A particle in an octomino

A · · · ·
B C D E ·
F · · G H

A to H are unit squares. Bound the lowest eigenvalue λ of the continuum −∇² in the lettered region, with ψ = 0 on its walls. Where is the coarse lower bound's slack?

Bounds are rounded outwards (lower ones down, upper ones up). Gaps come from the printed bounds.

Enlarging the region lowers λ, so the enclosing 5×3 box gives λ ≥ π²(1/25 + 1/9) ≥ 1.491. Rounding it into a disc of the same area 8 also lowers it (Faber–Krahn), so λ ≥ 2.4048²π/8 ≥ 2.271. Along a wall-to-wall chord of length ℓ, the kinetic energy is at least π²/ℓ² per unit probability. Summed over the axis-parallel chords through a point, 1/ℓ² is 1/16 + 1/9 = 25/144 in B; 1/16 + 1/4 = 5/16 in E; 1/4 + 1/4 = 1/2 in G; 1/16 + 1 = 17/16 in C and D; 1/9 + 1 = 10/9 in A and F; 1/4 + 1 = 5/4 in H. So λ ≥ 25π²/144 ≥ 1.713.

The inscribed 4×1 rectangle BCDE gives λ ≤ 17π²/16 ≤ 10.49. A better trial state mixes the normalized ground states of four rectangles, each extended by zero: u₁ on BCDE (4×1, level 10.49), u₂ on ABF (1×3, level 10.97), u₃ on EG (1×2, level 12.34) and u₄ on GH (2×1, level 12.34). Where they overlap, (∫uᵢuⱼ, ∫∇uᵢ·∇uⱼ) is (0.171, 0.295) for u₁u₂; (0.144, 0.445) for u₁u₃; (0.360, 1.78) for u₃u₄. These are rounded to the safe side, and ψ = 10u₁ + 7u₂ + 4u₃ + 2u₄ has ∫ψ² ≥ 210.22 and ∫|∇ψ|² ≤ 1938.71, so λ ≤ 9.223.

Hersch's method gives each shared edge its own number p, and adds p∫ψ² over that edge to the energy on one side and −p∫ψ² on the other, which changes nothing in total. Each square then separates into intervals with these Robin coefficients at their ends (∞ at walls), and λ is at least the lowest square's level. The table gives each interval's two coefficients and its ground state, with rounded constants and coordinates measured within the square, and adds up the exact levels, each rounded down.

square | x ends: ground state | y ends: ground state | level ≥
A | (∞, ∞): sin(πx) | (−1.7, ∞): sinh(1.55(1−y)) | 9.86 − 2.42 = 7.44
B | (∞, 1.4): sin(2.15x) | (1.7, 1.7): cos(1.62y − 0.81) | 4.61 + 2.62 = 7.23
C | (−1.4, −0.2): cosh(1.57(1−x) − 0.13) | (∞, ∞): sin(πy) | −2.46 + 9.86 = 7.40
D | (0.2, −1.5): cosh(1.60x + 0.13) | (∞, ∞): sin(πy) | −2.56 + 9.86 = 7.30
E | (1.5, ∞): sin(2.17(1−x)) | (0.1, ∞): sin(1.63(1−y)) | 4.72 + 2.66 = 7.38
F | (∞, ∞): sin(πx) | (∞, −1.7): sinh(1.55y) | 9.86 − 2.42 = 7.44
G | (∞, 1.7): sin(2.22x) | (∞, −0.1): sin(1.50y) | 4.94 + 2.26 = 7.20
H | (−1.7, ∞): sinh(1.55(1−x)) | (∞, ∞): sin(πy) | −2.42 + 9.86 = 7.44

Hence λ ≥ 7.20, set by G. Subdividing tightens this. Each row below uses the optimal p on its grid for the lower bound, and Rayleigh–Ritz with piecewise biquadratic functions for the upper one. Graded parts grow as 1:3:5:… from both ends.

parts per side | numbers p | functions | lower | upper | gap/upper | time
1 | 7 | 15 | 7.31 | 8.31 | 12% | 5 ms
2 equal | 46 | 93 | 7.51 | 8.17 | 8.1% | 10 ms
4 equal | 220 | 441 | 7.77 | 8.09 | 4.0% | 30 ms
8 equal | 952 | 1905 | 7.91 | 8.07 | 2.0% | 70 ms
8 graded | 952 | 1905 | 7.985 | 8.052 | 0.83% | 70 ms
16 graded | 3952 | 7905 | 8.029 | 8.049 | 0.25% | 0.3 s

The certificate's 7.20 closes 85% of the gap between Faber–Krahn's 2.271 and the upper bound 8.049.

With undivided squares, the best p makes all 8 levels equal, and their Lagrange multipliers act as probabilities. On the best trial state the 8 inequalities have a total slack of 8.049 − 7.31 ≈ 0.74. The shares, uncertified, are:

square | multiplier | trial probability | slack
B | 16.8% | 61.4% | 66.7%
C | 7.4% | 18.7% | 10.2%
A, F (each) | 2.4% | 8.2% | 6.0%
D | 10.7% | 2.0% | 7.5%
E | 27.5% | 0.9% | 2.3%
G | 26.1% | 0.5% | 1.2%
H | 6.7% | 0.1% | 0.1%